An electron around a charged core in a spherical shell: local-energy bounds

In effective atomic units, H = −½∇² + 1/r acts in the 3D continuum region 1 < r < 2, with ψ = 0 on both walls. Bound E, the second level with ℓ = 1, from both sides. Levels are counted within that sector.

Bounds, including intermediate ones, are rounded outwards (lower ones down, upper ones up). Gaps and shortfalls come from the printed numbers.

Since 1/r ≥ 0.5, and the second level without it is at least 20.22, E ≥ 20.72.

Put r = 1 + x and write the radial function as f(x)/r. On 0 < x < 1,
  Hf = [−(1 + 2x + x²)f″ + (4 + 2x)f]/(2 + 4x + 2x²).
The boundary conditions are f(0) = 0 and f(1) = 0. Any such f with one simple node and a bounded local energy e = Hf/f is the second eigenfunction of H − e, with eigenvalue 0, so E lies between the extremes of e. The node is put at x = 1/2. For e to stay finite, f needs f″(0) = 0, f″(1) = 0 and f″(1/2) = 0.

Degree 5 allows:
  f = x(1 − x)(1 − 2x)(1 + 3x − 3x²) = x − 10x³ + 15x⁴ − 6x⁵,
  f′ = 1 − 30x² + 60x³ − 30x⁴,
  f″ = −60x + 180x² − 120x³,
  (2 + 4x + 2x²)·Hf = 64x − 58x² − 220x³ + 100x⁴ + 126x⁵ − 12x⁶,
  e = (32 + 67x + 27x² − 3x³)/(1 + 5x + 4x² − 3x³ − 3x⁴).
Expand both polynomials in x^j(1 − x)^(4 − j):
j | numerator | denominator | ratio
0 | 32 | 1 | 32.0
1 | 195 | 9 | 21.7
2 | 420 | 25 | 16.8
3 | 380 | 24 | 15.8
4 | 123 | 4 | 30.8
The denominators are positive, so f has no other zero and e is a weighted mean of the ratios. Rows 3 and 0 prove 15.8 ≤ E ≤ 32.0.

Degree 7 does better:
  f = x(1 − x)(1 − 2x)(1 + 3x − 6x³ + 3x⁴) = x − 7x³ + 21x⁵ − 21x⁶ + 6x⁷,
  f′ = 1 − 21x² + 105x⁴ − 126x⁵ + 42x⁶,
  f″ = −42x + 420x³ − 630x⁴ + 252x⁵,
  (2 + 4x + 2x²)·Hf = 46x + 86x² − 406x³ − 224x⁴ + 672x⁵ + 84x⁶ − 270x⁷ + 12x⁸,
  e = (23 + 112x + 87x² − 75x³ − 63x⁴ + 3x⁵)/(1 + 5x + 7x² − 3x³ − 9x⁴ + 3x⁶).
Expand both polynomials in x^j(1 − x)^(6 − j):
j | numerator | denominator | ratio
0 | 23 | 1 | 23.00
1 | 250 | 11 | 22.73
2 | 992 | 47 | 21.11
3 | 1853 | 95 | 19.51
4 | 1699 | 89 | 19.09
5 | 698 | 32 | 21.81
6 | 87 | 4 | 21.75
Rows 4 and 0, rounded outwards, prove 19.08 ≤ E ≤ 23.00. Subdivision sharpens that to 20.05 ≤ E ≤ 23.00, with e least near x = 0.54.

The next level in the sector is Δ ≈ 24.7 higher. Polynomials that share a numerical solution's node, near x = 0.5035, are fitted to flatten e about its energy. Checked exactly, they give:
degree | lower | upper | gap/Δ | seconds
7 | 20.0 | 21.5 | 0.061 | 0.01
9 | 20.883 | 20.951 | 0.0028 | 0.02
11 | 20.9172 | 20.9191 | 7.7e-5 | 0.02
13 | 20.918116 | 20.918154 | 1.5e-6 | 0.04
16 | 20.91813478 | 20.91813499 | 8.5e-9 | 0.06

At E ≈ 20.92 the eigenfunction's series begins x − 6.31x³ − 0.5x⁴ + 12.3x⁵, and f begins x − 7x³ + 21x⁵. The printed f of degree 7 has ⟨r⟩ ≈ 1.500, against 1.499 for the eigenfunction (both uncertified). Its bounds are 0.12 Δ apart, while its mean energy is only 1.5e-4 Δ above E (from unrounded values). With the node held at 1/2, the fit of degree 16 gives only 20.53 ≤ E ≤ 21.31, a gap of 0.032 Δ. The comparison bound falls short of the best upper bound by 0.0080 Δ (potential's minimum).

Local-energy bounds on the same level with ∂ψ/∂r = −σψ at r = 2:
σ | lower | upper
0 | 11.765 | 11.766
0.5 | 12.261 | 12.262
5 | 15.749 | 15.750
∞ (ψ = 0) | 20.918 | 20.919